Four spin-polarized electrons on Haldane's sphere at 2l = 7 with V₁ and V₃ repulsion

N = 4 spin-polarized electrons share the 8 orbitals of one Landau level on a sphere, a finite shell with l = 7/2. That is one flux quantum above the value 2l = (3/2) N of the conjugate Laughlin ν = 2/3 state. With n_m the number of pairs of angular momentum 2l − m (m odd), and Haldane's pseudopotentials V_m as coefficients,
H = n₁ + 0.5 n₃.
Bound the ground-state energy E.

Bounds are rounded outwards (lower ones down, upper ones up), and the certificate's constant down. Gaps come from the printed numbers.

The 4 numbers n_m ≥ 0 sum to 6. Spread evenly over the pair states they give 3.750, the mean energy of all 70 states. The occupations 00111100 of the L_z orbitals give E ≤ 3.097. An unrestricted determinant (70 ms) gives E ≤ 3.097. The best vector in 8 occupation states (10 ms) gives E ≤ 2.917. Gaps to the best upper bound are given as shares of the 0.833 gained below that mean.

Minimizing ⟨H⟩ over mean n_m, under conditions that every state obeys, bounds E from below. The rank-k density multipole has the square G_k = 4 + 2 Σ R_k(m) n_m ≥ 0, where the 6j symbol in R_k(m) = 8(−1)^m{7/2 7/2 7−m; 7/2 7/2 k} makes it a polynomial in x = (7 − m)(8 − m)/31.5 − 1: R₁ = x, R₂ = (63 x² + 2 x − 21)/40.
With G₁ alone, the minimum 2.500 has n₁ = 2.5 and n₅ = 3.5, where R₁ ≈ 0.333, −0.810 and G₁ = 0. Dually, with rounded multipliers, every V_m ≥ 0.7083 + 0.8750 R₁, and Σ R_k n_m ≥ −2, so E ≥ 6·0.7083 − 2·0.8750 ≥ 2.499.
Each row gives the bound, and the multipole that its minimum violates most, both from unrounded n_m.
conditions | E ≥ | gap | worst multipole | time
G_k, k ≤ 1 | 2.500 | 50% | all ≥ 0 | <1 ms

A rounded certificate for the full linear program subtracts
0.438 G₁
from H, leaving the constant −1.7520 and pair energies ≥ 0.7080. So E ≥ 6·0.7080 − 1.7520 ≥ 2.496. The best trial state's excess of 0.421 over that sits, by unrounded values, in n₃ (40%), G₁ (31%) and n₇ (29%). The unrounded certificate, which isn't printed, proves the stronger 2.500.

For cubic O, O†O + OO† has no three-body part, so it constrains the n_m too. Its positivity for O = a†a†a† (T1: 6 blocks up to 1×1, 10 ms) gives 2.872 (gap 5.4%). Adding O = a†a†a (T2: 10 blocks up to 4×4, 30 ms) leaves the bound as it is. In all, 2.872 ≤ E ≤ 2.917, with the lower bound from the run with T1, whose own certificate isn't printed.

The mean n_m at each optimum, and the structure factor from all the unrounded n_m (uncertified):
m | x | spread evenly | linear program | + T1, T2 | best trial
1 | 0.33 | 2.79 | 2.50 | 2.42 | 2.17
3 | −0.37 | 1.93 | 0 | 0.91 | 1.50
5 | −0.81 | 1.07 | 3.50 | 2.67 | 1.61
7 | −1.00 | 0.21 | 0 | 0.00 | 0.72
G_k/4 for k = 1, …, 7, linear program: 0, 1.40, 0.27, 0, 1.76, 0.38, 0.18.
+ T1, T2: 0.16, 1.07, 0.51, 0.20, 1.35, 0.37, 0.34.
Best trial: 0.07, 1.13, 0.37, 0.81, 0.59, 0.81, 0.21.

With the same H and other fluxes:
2l | E ≥ | E ≤
5 | 3.833 | 3.834
6 | 3.452 | 3.453
7 | 2.872 | 2.917
8 | 2.217 | 2.218
The cusp E(6) + E(8) − 2E(7) lies between −0.165 and −0.073, so it is negative.